Delsarte–Yudin bounds for 44 particles on the sphere S³ with the attractive–repulsive power law r⁴ − 8r

N = 44 classical particles lie on the unit sphere in ℝ⁴, and r is the chord between two. The energy E sums r⁴ − 8r over all 946 pairs, and E₀ is its minimum. Particles may coincide.

Bounds are rounded outwards (lower ones down, upper ones up). Gaps and the slack on the trial come from the printed bounds.

Write r⁴ − 8r as f(t), with t = x·y = 1 − r²/2. The zonal polynomials of S³ are P₁ = t, P₂ = (4t² − 1)/3, P₃ = 2t³ − t, P₄ = (16t⁴ − 12t² + 1)/5, P₅ = (16t⁵ − 16t³ + 3t)/3, … By the addition theorem, each structure factor S_k = 1 + (1/22) Σ_pairs P_k(t) is a sum of squares. For h = Σ c_k P_k,
E = 968 c₀ − 22 h(1) + Σ_pairs (f − h) + 22 Σ_(k≥1) c_k S_k,
so E₀ ≥ 968 c₀ − 22 h(1) if h ≤ f and c₁, c₂, … ≥ 0. Numerically f = −5.86 − 1.79 P₁ + 4.55 P₂ + 0.753 P₃ + 0.452 P₄ + 0.304 P₅ + 0.219 P₆ + … The negative P₁ term rules out h = f.

Linear programs find h, and interval arithmetic proves h ≤ f. The dual optimum (uncertified) gives a particle w partners at each contact point t, and its first negative S_k shows the least degree worth trying next.
degree | t (w) with w ≥ 0.01 | f(t) | lower bound | next S_k ≤ −0.002 (k ≤ 20) | seconds
1 | 0.206 (43) | −7.56 | −7152 | S₂ = −11 | 0.01
2 | 0.482 (43) | −7.069 | −6687 | S₃ = −10 | 0.02
3 | 0.103 (25.7), 0.749 (17.3) | −7.497, −5.416 | −6299 | S₅ = −0.57 | 0.03
5 | 0.116 (26.3), 0.76 (16.7) | −7.511, −5.312 | −6298 | S₆ = −5.2 | 0.03
7 | 0.026 (17.7), 0.451 (16.6), 0.87 (8.8) | −7.371, −7.177, −4.012 | −6257 | S₈ = −0.057 | 0.05
9 | 0.092 (22), 0.527 (13.5), 0.897 (7.6) | −7.483, −6.886, −3.589 | −6255 | S₁₀ = −3.0 | 0.06
12 | −0.003 (14.5), 0.346 (15.4), 0.687 (7.3), 0.902 (5.8) | −7.307, −7.439, −5.938, −3.503 | −6252 | S₁₃ = −0.89 | 0.07
16 | −0.017 (13.3), 0.298 (13.5), 0.546 (6.5), 0.764 (4.9), 0.909 (4.8) | −7.272, −7.508, −6.799, −5.273, −3.38 | −6252 | – | 0.07

The best of 300 descents has, numerically, 5 kinds of site (12 + 12 + 12 + 4 + 4), with t from −0.338 to 0.904. Its S_k start 16, 1.2, 0.67, 1.4, 0.19, 0.28. Its verified energy gives −6252 ≤ E₀ ≤ −6134. Random positions average −5548, so the correlation energy (the amount that the upper bound saves) is 586. Relative to the correlation energy, the gap is 174% at degree 1, 94% at 2, 28% at 3, 28% at 5, 21% at 7, 21% at 9, 20% at 12 and 20% at 16.

A short certificate is exactly
h = −6.5 + 2.27 P₂ + 2.26 P₃ + 0.41 P₆ + 0.04 P₇,
with h ≤ f proved on 18 subintervals. It has h(1) = −1.52 against f(1) = 0, so E₀ ≥ −6259. Its slack on the trial is 125. From unrounded values, the S_k supply 77.4% of that, including S₂ (47.8%) and S₃ (27.0%). The table shares out the rest, assigning the trial's pairs to the nearest local minimum of f − h.
t | P₂, P₃, P₆, P₇ | f | h | pairs | share of slack
0.026 | −0.332, −0.026, −0.141, −0.026 | −7.371 | −7.372 | 352 | 18.2%
0.447 | −0.067, −0.268, 0.159, 0.075 | −7.190 | −7.190 | 390 | 2.2%
0.87 | 0.676, 0.447, −0.131, −0.211 | −4.012 | −4.018 | 204 | 2.2%

The same h gives E₀ ≥ −3.25N² + 0.76N for every N.
N | lower | upper
42 | −5702 | −5588
43 | −5977 | −5858
44 | −6259 | −6134
45 | −6548 | −6417
46 | −6843 | −6706